Weighted Anderson clusters for the spin-(½, 3/2, ½) Heisenberg trimerized chain

Each cell n ∈ ℤ has spins aₙ, bₙ and cₙ of lengths ½, 3/2 and ½ (ħ = 1), and

H = Σₙ [aₙ·bₙ + bₙ·cₙ + 2 cₙ·aₙ₊₁].

Bound the ground-state energy per cell, e, by sharing each coupling among its copies in a finite cluster, equally and then optimally.

Gaps and percentage ranges come from the printed, rounded bounds, and the ranges are rounded outwards (lower ends down, upper ends up).

If the translates of K add up to H, then e is at least K's lowest level. All bounds are verified and rounded outwards. On the consecutive sites b₁, c₁, a₂, b₂ (written b₁…b₂), equal shares give

K = a₂·b₂ + b₁·c₁ + 2 c₁·a₂.

For total spin 0, with b₁ + c₁ of length 1 or 2, the matrix is [[−11/4, √15/4], [√15/4, 3/4]]. The sectors of K begin at −3 for total spin 0 (2 multiplets), −2.912 for 1 (4), −2.700 for 2 (4), −1.732 for 3 (3) and 2 for 4 (1). So e ≥ −3.

On a₁…b₂, equal shares give

K = (1/2) (a₁·b₁ + a₂·b₂) + b₁·c₁ + 2 c₁·a₂.

The sectors of K begin at −3.03501 for total spin ½ (6 multiplets), −2.888 for 3/2 (8), −2.435 for 5/2 (7), −1.413 for 7/2 (4) and 2 for 9/2 (1). So e ≥ −3.036.

The lowest multiplet has ⟨a₁·b₁⟩ = −1.24 and ⟨a₂·b₂⟩ = −1.01. To first order, moving part of a positive coupling to a copy with a higher mean raises the level. Optimizing and rounding gives

K = 0.1 a₁·b₁ + 0.9 a₂·b₂ + b₁·c₁ + 2 c₁·a₂.

The sectors of K begin at −2.9674 for total spin ½, −2.820 for 3/2, −2.545 for 5/2, −1.646 for 7/2 and 2 for 9/2. So e ≥ −2.968.

Matrix-product states of bond dimension χ give e ≤ −2.830 (χ = 2), −2.880 (χ = 4), −2.894 (χ = 8), −2.896 (χ = 16) and −2.897 (χ = 32 to 48). For 10 of the 21 clusters tried, picked by their results, the table has the lower bound with equal shares, that level's total spin, and the bound with optimized shares. A gap is the distance to −2.897 as a fraction of |e| ≈ 2.897.

cluster | spins | states | equal shares | total spin | gap | optimized | gap | time
b₁…b₂ | 4 | 64 | −3 | 0 | 3.6% | −3 | 3.6% | 0.01 s
c₁…a₃ | 5 | 64 | −2.967 | 3/2 | 2.4% | −2.967 | 2.4% | 0.01 s
b₁…a₃ | 6 | 256 | −3.050 | 0 | 5.3% | −2.967 | 2.4% | 0.02 s
b₁…b₃ | 7 | 1024 | −2.921 | 3/2 | 0.83% | −2.919 | 0.76% | 0.03 s
c₁…a₄ | 8 | 1024 | −2.988 | 0 | 3.1% | −2.949 | 1.8% | 0.09 s
a₁…b₃ | 8 | 2048 | −2.972 | 1 | 2.6% | −2.919 | 0.76% | 0.08 s
b₁…c₃ | 8 | 2048 | −2.972 | 1 | 2.6% | −2.919 | 0.76% | 0.09 s
b₁…a₄ | 9 | 4096 | −2.972 | 3/2 | 2.6% | −2.915 | 0.62% | 0.1 s
a₁…a₄ | 10 | 8192 | −3.007 | 1 | 3.8% | −2.915 | 0.62% | 0.3 s
c₁…a₅ | 11 | 16384 | −2.961 | 3/2 | 2.2% | −2.912 | 0.52% | 0.7 s

So −2.912 ≤ e ≤ −2.897. The lower bound comes from the row c₁…a₅, whose shares are listed below. The cluster c₁…a₄, which cuts b₁·c₁ on the left and a₄·b₄ on the right, leaves an optimized gap of 0.052, which is 2.4 times the 0.022 of a₁…b₃, which cuts c₀·a₁ on the left and b₃·c₃ on the right. On a₁…b₃ optimizing gains 0.053. With the rest kept equal, reweighting aₙ·bₙ and bₙ·cₙ alone recovers over 99.9% of the unrounded gain; cₙ·aₙ₊₁ alone, under 0.1%.

On c₁…a₅, the rounded shares below, listed from left to right, prove e ≥ −2.912. At the optimum, some state of the lowest level gives all copies of a term one mean. The means are uncertified.

term | copies' means at equal shares | new shares | common mean at the optimum | trial state
aₙ·bₙ | −0.97, −1.16, −1.15 | 0.08, 0.52, 0.4 | −1.095 | −1.093
bₙ·cₙ | −1.15, −1.16, −0.97 | 0.4, 0.52, 0.08 | −1.095 | −1.093
cₙ·aₙ₊₁ | −0.49, −0.29, −0.29, −0.49 | 0.08, 0.92, 0.92, 0.08 | −0.361 | −0.356

The classical energy is −2, so fluctuations deepen it by 44.8 to 45.6%. Linear spin-wave theory gives −2.8477, above [−2.912, −2.897].

With coupling J on cₙ·aₙ₊₁, the cluster a₁…b₂ has these rounded best shares. The upper bounds use χ ≤ 16.

J | equal-share bound | shares of aₙ·bₙ | e ≥ | e ≤
0.5 | −2.564 | 0.1, 0.9 | −2.560 | −2.541
1 | −2.675 | 0.1, 0.9 | −2.658 | −2.619
3 | −3.543 | 0.1, 0.9 | −3.408 | −3.319
4 | −4.140 | 0, 1 | −3.950 | −3.847